Forces and potentials from energy bounds for ¹A₁, ³B₂ and ¹B₂ in H₅³⁺ (fan of three triangles, R = 1.25 bohr)

Two electrons move in the continuum around fixed nuclei: H(2), H(3), H(4) and H(5) follow each other at steps of 60° on a circle of radius R about H(1), where R = 1.25. In atomic units Ĥ = h₁ + h₂ + 1/r₁₂, with h = −∇²/2 − 1/r_H(1) − 1/r_H(2) − 1/r_H(3) − 1/r_H(4) − 1/r_H(5). Energies omit the nuclear repulsion, 7·1/1.25 + 2·1/2.165 + 1/2.5 ≈ 6.924. The point group is C2v, with H(1) at (0, 0, −0.43), H(2) at (0, 1.25, −0.43) and H(3) at (0, 0.63, 0.65) and the others placed by symmetry. In each of the sectors ¹A₁ (totally symmetric), ³B₂ (transforming like y) and ¹B₂, the levels are E₀ ≤ E₁ ≤ …, with each multiplet counted once. What does an enclosure of E₀ prove about the exact state?

Bounds are rounded outwards (lower ones and ρ down, upper ones up), and the factor 2λ + 2c − s is rounded up. Relative widths come from the printed numbers.

Certified lower bounds on the levels of h include −3.706 (1a₁), −2.688 (1b₂), −2.389 (2a₁), −1.763 (3a₁) and −1.544 (2b₂). Their sums bound the levels of Ĥ, as the repulsion is positive. Bazley's projection, 1/r₁₂ ≥ (Q r₁₂ Q)⁻¹ with Q spanned by the pairs of 37 orbitals, restores part of it:

sector | some low configurations without repulsion | Bazley's E₀ ≥ | Bazley's E₁ ≥
¹A₁ | (1a₁)² −7.412, 1a₁ 2a₁ −6.095, 1a₁ 3a₁ −5.469 | −6.588 | −5.338
³B₂ | 1a₁ 1b₂ −6.394, 1a₁ 2b₂ −5.250, 1b₂ 2a₁ −5.077 | −5.843 | −4.762
¹B₂ | 1a₁ 1b₂ −6.394, 1a₁ 2b₂ −5.250, 1b₂ 2a₁ −5.077 | −5.608 | −4.779

A normalized ψ of K correlated Gaussians has λ = ⟨Ĥ⟩ and r = (Ĥ − λ)ψ. Even with half its kinetic energy, h is certified to stay above −4.6. So with T the electrons' kinetic energy and any s > 0, Ĥ + c ≥ (T + s)/2 for c = 9.2 + s/2. Given ρ ≤ E₁ and μ ≥ ⟨r|(Ĥ + c)⁻¹|r⟩, the weighted Temple inequality bounds λ − E₀ by ε = μ(ρ + c)/(ρ − λ). Where Bazley's bound on E₀ is closer, ε is the distance to that. The part χ of ψ orthogonal to the exact state lies above ρ and has ⟨χ|Ĥ − E₀|χ⟩ ≤ ε, so ‖χ‖² ≤ b = ε/(ρ − λ) and ⟨χ|T|χ⟩ ≤ τ = 2ε + (2λ + 2c − s)b. By hydrogen's inequality ⟨χ|1/r|χ⟩ ≤ ‖χ‖‖∇χ‖, its 1/r₁₂ is at most √(bτ), and its Σ1/r over both electrons twice that. For an operator A ≥ 0, √⟨A⟩ obeys the triangle inequality, so the exact mean lies between the two values (√⟨ψ|A|ψ⟩ ± √⟨χ|A|χ⟩)², once the larger is divided by 1 − b. Each step is rounded outwards, with μ covering the rounding of λ, and each ± has one more unit in its last digit for the rounding of the root before it.

¹A₁ has ρ = −5.338, s = 2 and c = 10.2. Some smaller bases give:

K | λ | μ | ε | b | τ | √(T in ψ) ± √τ | exact T
32 | −6.54595 | 0.00228 | 0.00918 | 0.00760 | 0.0588 | 1.421 ± 0.244 | [1.3, 2.8]
64 | −6.54673 | 0.000390 | 0.00157 | 0.00130 | 0.0101 | 1.422 ± 0.102 | [1.74, 2.33]
128 | −6.546862 | 5.21×10⁻⁵ | 0.000210 | 0.000174 | 0.00135 | 1.4218 ± 0.0369 | [1.91, 2.13]

At K = 256 (120 s), λ = −6.5468780 and μ = 6.53×10⁻⁶. Rounding up, ε = 0.0000263, b = 0.0000263/1.2088780 = 2.18×10⁻⁵, τ = 2·0.0000263 + 5.31·2.18×10⁻⁵ = 0.000169 and √(bτ) = 6.07×10⁻⁵.

A | mean in ψ | its root ± √(bound in χ) | exact mean | relative width
T | 2.02165 | 1.4218 ± 0.0131 | [1.984, 2.059] | 3.7%
1/r₁₂ | 0.785398 | 0.88623 ± 0.00781 | [0.771, 0.800] | 3.7%
Σ1/r_H(1) | 2.32474 | 1.5247 ± 0.0112 | [2.290, 2.360] | 3.0%
Σ1/r_H(2) | 1.54692 | 1.2438 ± 0.0112 | [1.519, 1.576] | 3.7%
Σ1/r_H(3) | 1.96767 | 1.4027 ± 0.0112 | [1.936, 2.000] | 3.3%

³B₂ has ρ = −4.762, s = 2 and c = 10.2. Some smaller bases give:

K | λ | μ | ε | b | τ | √(T in ψ) ± √τ | exact T
32 | −5.8296 | 0.00220 | 0.0113 | 0.0106 | 0.0942 | 1.576 ± 0.308 | [1.6, 3.6]
64 | −5.83042 | 0.000382 | 0.00195 | 0.00183 | 0.0163 | 1.576 ± 0.129 | [2.09, 2.92]
128 | −5.830559 | 5.35×10⁻⁵ | 0.000273 | 0.000256 | 0.00228 | 1.5764 ± 0.0479 | [2.33, 2.64]

At K = 256 (120 s), λ = −5.8305757 and μ = 7.43×10⁻⁶. Rounding up, ε = 0.0000379, b = 0.0000379/1.0685757 = 3.55×10⁻⁵, τ = 2·0.0000379 + 6.74·3.55×10⁻⁵ = 0.000316 and √(bτ) = 0.000106.

A | mean in ψ | its root ± √(bound in χ) | exact mean | relative width
T | 2.48518 | 1.5764 ± 0.0179 | [2.42, 2.55] | 5.2%
1/r₁₂ | 0.53812 | 0.7336 ± 0.0104 | [0.523, 0.554] | 5.8%
Σ1/r_H(1) | 1.93522 | 1.3911 ± 0.0147 | [1.894, 1.977] | 4.3%
Σ1/r_H(2) | 1.67030 | 1.2924 ± 0.0147 | [1.632, 1.709] | 4.6%
Σ1/r_H(3) | 1.78903 | 1.3375 ± 0.0147 | [1.749, 1.829] | 4.5%

¹B₂ has ρ = −4.779, s = 2 and c = 10.2. Some smaller bases give:

K | λ | μ | ε | b | τ | √(T in ψ) ± √τ | exact T
32 | −5.5575 | 0.00345 | 0.0241 | 0.0310 | 0.275 | 1.537 ± 0.526 | [1.0, 4.4]
64 | −5.55882 | 0.000641 | 0.00446 | 0.00572 | 0.0507 | 1.537 ± 0.227 | [1.7, 3.2]
128 | −5.559040 | 9.12×10⁻⁵ | 0.000634 | 0.000813 | 0.00720 | 1.5372 ± 0.0850 | [2.10, 2.64]

At K = 256 (120 s), λ = −5.5590704 and μ = 1.18×10⁻⁵. Rounding up, ε = 0.0000821, b = 0.0000821/0.7800704 = 0.000106, τ = 2·0.0000821 + 7.29·0.000106 = 0.000937 and √(bτ) = 0.000316.

A | mean in ψ | its root ± √(bound in χ) | exact mean | relative width
T | 2.36296 | 1.5372 ± 0.0308 | [2.26, 2.46] | 8.5%
1/r₁₂ | 0.74815 | 0.8650 ± 0.0179 | [0.717, 0.780] | 8.4%
Σ1/r_H(1) | 1.95555 | 1.3984 ± 0.0253 | [1.88, 2.03] | 7.7%
Σ1/r_H(2) | 1.60307 | 1.2661 ± 0.0253 | [1.53, 1.67] | 8.7%
Σ1/r_H(3) | 1.75424 | 1.3245 ± 0.0253 | [1.68, 1.83] | 8.6%

The total energy E is E₀ ∈ [λ − ε, λ] plus the centres' own [6.9237, 6.9238]. The virial theorem gives the force on a uniform stretch, −R dE/dR = E + ⟨T⟩:

state | E | E + ⟨T⟩ | dE/dR | the frame tends to
¹A₁ | [0.3767, 0.3770] | [2.3607, 2.4360] | [−1.949, −1.888] | expand
³B₂ | [1.0930, 1.0933] | [3.5130, 3.6433] | [−2.92, −2.81] | expand
¹B₂ | [1.3645, 1.3648] | [3.6245, 3.8248] | [−3.06, −2.89] | expand

The exact means are ordered (with chains of overlapping ones in braces) as follows.
T: ¹A₁ < {¹B₂, ³B₂}
1/r₁₂: ³B₂ < {¹B₂, ¹A₁}
Σ1/r_H(1): {¹B₂, ³B₂} < ¹A₁
Σ1/r_H(2): {¹A₁, ¹B₂, ³B₂}, where ¹A₁ lies below ³B₂
Σ1/r_H(3): {¹B₂, ³B₂} < ¹A₁